Bounds from closed walks for the mass-imbalanced Hubbard model on the chain of linked squares at n = 1

Spin-½ electrons move on an infinite one-dimensional lattice with sites A, B, C and D in each cell. Each cell's bonds, with the far end's cell offset in brackets, are of two types:
  α (in squares): A–B, A–C, B–D, C–D
  β (links): D–A(1)
Coordination numbers are 3 for A and D, and 2 for B and C.

  H = Σ_bonds [−t↑ T↑_ij − t↓ T↓_ij] + Σ_sites U d_i,

with T↑_ij = c†_i↑ c_j↑ + h.c., T↓_ij = c†_i↓ c_j↓ + h.c., n_i = n_i↑ + n_i↓ and d_i = n_i↑ n_i↓. Here t↑ = 1, t↓ = 0.8 and U = 4. There is n = 1 electron per site, with any magnetization, and e is the ground-state energy per site. What do closed walks prove about e and ⟨d⟩?

Bounds are rounded outwards (lower ones down, upper ones up). Gaps come from the printed bounds, as does the percentage after “at least”, which is rounded down.

The Langer–Mattis bound. The lattice is bipartite, so averaging over particle–hole conjugation makes every ⟨n_iσ⟩ = ½. Then b_iσ = (2n_i,−σ − 1)c_iσ has {b, b†} = 1 and ⟨{c, b†}⟩ = 0, so c and b obey Pauli's principle as two orbitals would. Since d = (c†b + b†c)/4 + n_σ/2, H is quadratic in them apart from U/4 per site, and a level ε of the spin-up hopping matrix gives the block [[ε, 5/9], [5/9, 0]] for spin up and 0.8 times that for spin down, with U shared in the ratio of the hoppings. Filling the negative levels gives
  e ≥ 1 − avg √(0.81ε² + 1),
where avg is the mean over that matrix's spectrum. The Fermi sea of the mean hopping in a staggered magnetic field ±Δ has ⟨d_i⟩ = ¼ − m_i², m_i being its staggered shift of ⟨n_i↑⟩. With |U|m² ≥ 2Δm − Δ²/|U|,
  e ≤ 1 + Δ²/4 − avg √(0.81ε² + Δ²).

At wave number k the levels solve ε⁴ − 5ε² + (4 cos k)ε = 0. Let w count the walks of j steps to each site. Then Σw², averaged over the start, is M_2j = avg ε^2j.
  From A (and likewise D), by j:
    1: 1 on D(−1), B, C. Σw² = 3.
    2: 3 on A; 2 on D; 1 on B(−1), C(−1). Σw² = 15.
    3: 5 on D(−1), B, C; 2 on A(−1), A(1). Σw² = 83.
    4: 15 on A; 12 on D; 7 on B(−1), C(−1); 2 on D(−2), B(1), C(1). Σw² = 479.
    5: 29 on D(−1); 27 on B, C; 16 on A(−1), A(1); 4 on D(1); 2 on B(−2), C(−2). Σw² = 2835.
    6: 83 on A; 70 on D; 45 on B(−1), C(−1); 20 on D(−2), B(1), C(1); 4 on A(−2), A(2). Σw² = 17071.
  From B (and likewise C), by j:
    1: 1 on A, D. Σw² = 2.
    2: 2 on B, C; 1 on D(−1), A(1). Σw² = 10.
    3: 5 on A, D; 1 on B(−1), C(−1), B(1), C(1). Σw² = 54.
    4: 10 on B, C; 7 on D(−1), A(1); 2 on A(−1), D(1). Σw² = 306.
    5: 27 on A, D; 9 on B(−1), C(−1), B(1), C(1); 2 on D(−2), A(2). Σw² = 1790.
    6: 54 on B, C; 45 on D(−1), A(1); 20 on A(−1), D(1); 2 on B(−2), C(−2), B(2), C(2). Σw² = 10698.
So M_2 = (2 × 3 + 2 × 2)/4 = 2.5, M_4 = (2 × 15 + 2 × 10)/4 = 12.5, M_6 = (2 × 83 + 2 × 54)/4 = 68.5, M_8 = (2 × 479 + 2 × 306)/4 = 392.5, M_10 = 2312.5 and M_12 = 13884.5.

In x = ε², the square root has negative even derivatives and positive odd ones. So Gauss's quadrature overestimates its mean, and Radau's, with an extra node at x = 0, underestimates it.
  One Gauss node, at M_2: e ≥ 1 − √(0.81 × 2.5 + 1) ≥ −0.7393.
  One Radau node, at M_4/M_2 = 5 with weight M_2²/M_4 = 0.5, and Δ = 1.6: 1 + 0.64 − (0.5) × 1.6 − (0.5)√(0.81 × 5 + 2.56) gives e ≤ −0.4454.
More nodes are zeros of the orthogonal polynomials P_(j+1) = εP_j − a_j P_(j−1), with a_j = 2.5, 2.5, 0.96, 178/75, 355/267, 10140/6319. Each sum is of weight × square root, and its bound is certified from unrounded values.
  Gauss, to M_6: 25x² − 149x + 60 = 0 at 0.43434 and 5.52566; 0.59428 × 1.16268 + 0.40572 × 2.34004 ≈ 1.64036, so e ≥ −0.6404.
  Radau, to M_8, Δ = 1.6: 15x² − 125x + 214 = 0 at 2.40756 and 5.92577; 0.41589 × 1.60000 + 0.27324 × 2.12371 + 0.31087 × 2.71291 ≈ 2.08907, so e ≤ −0.4490.
  Gauss, to M_10: 89x³ − 860x² + 1975x − 284 = 0 at 0.15395, 3.38407 and 6.12490; 0.49021 × 1.06052 + 0.25462 × 1.93419 + 0.25517 × 2.44155 ≈ 1.63537, so e ≥ −0.6354.
  Radau, to M_12, Δ = 1.6: 71x³ − 800x² + 2525x − 1852 = 0 at 1.05052, 3.98290 and 6.23419; 0.36501 × 1.60000 + 0.17921 × 1.84687 + 0.23527 × 2.40544 + 0.22051 × 2.75857 ≈ 2.08921, so e ≤ −0.4492.
Walks of 16 steps give −0.6351 ≤ e ≤ −0.4492, and of 24 or 32 steps give −0.6350 ≤ e ≤ −0.4492, in <0.1 s. By Radau's rule the lower formula is at most −0.6349.

Anderson's bound instead spreads one cell of H − μN over equivalent terms of an operator h on the sites D0 A1 B1 C1 D1 A2, numbered from 1, and takes its lowest level over all particle numbers. Sites are named by position, so B1 is site B of cell 1. The best weights, at μ = 2, round to
  h = −3.2(T↓_23 + T↓_24 + T↓_35 + T↓_45)/4 − 0.8(T↓_12 + T↓_56)/2 − 4(T↑_23 + T↑_24 + T↑_35 + T↑_45)/4 − (T↑_12 + T↑_56)/2 − 0.17(d_1 + d_6)/2 + 8.17(d_2 + d_5)/2 + 8(d_3 + d_4)/2 + 0.09(n_1 + n_6)/2 − 4.09(n_2 + n_5)/2 − 4(n_3 + n_4)/2.
With 0, 1, 2, … electrons the lowest levels are about 0.00, −4.05, −7.15, −8.70, −10.06, −10.171, −10.169, −10.167, −10.05, −8.69, −7.14, −4.05, 0.00. The proved minimum gives e ≥ [−10.1714 + 2 × 4]/4 ≥ −0.5429. A separate certificate, not shown, has less rounded coefficients, and its own minimum over all particle numbers gives −0.5424.
Below, U varies, and the best bounds' gap is relative to |upper bound|.
U | Langer–Mattis | cluster | upper bound | gap
1 | −0.9435 | −0.9525 | −0.8815 | 7.0%
2 | −0.8183 | −0.7849 | −0.6955 | 13%
4 | −0.6350 | −0.5424 | −0.4492 | 21%
8 | −0.4206 | −0.3143 | −0.2451 | 28%
16 | −0.2390 | −0.1666 | −0.1255 | 33%
The cluster is better at U = 2, 4, 8 and 16. At large U the two formulas tend to −4.05/|U| and −2.025/|U|.

At U = 4, a matrix-product state of bond dimension 100 improves the upper bound to −0.5166, so at least 36% of the gap between the two 32-step bounds lies on the upper side. Thus −0.5424 ≤ e ≤ −0.5166. The lower bound comes from the separate certificate for the cluster. Since e is concave in U with slope ⟨d⟩, the chord to U = 8 gives ⟨d⟩ ≥ (−0.3143 + 0.5166)/4 ≥ 0.050, and that to U = 2 gives ⟨d⟩ ≤ (−0.5166 + 0.7849)/2 ≤ 0.135. Uncertified, the lower formula's slope is 0.075, and the best trial state has 0.082.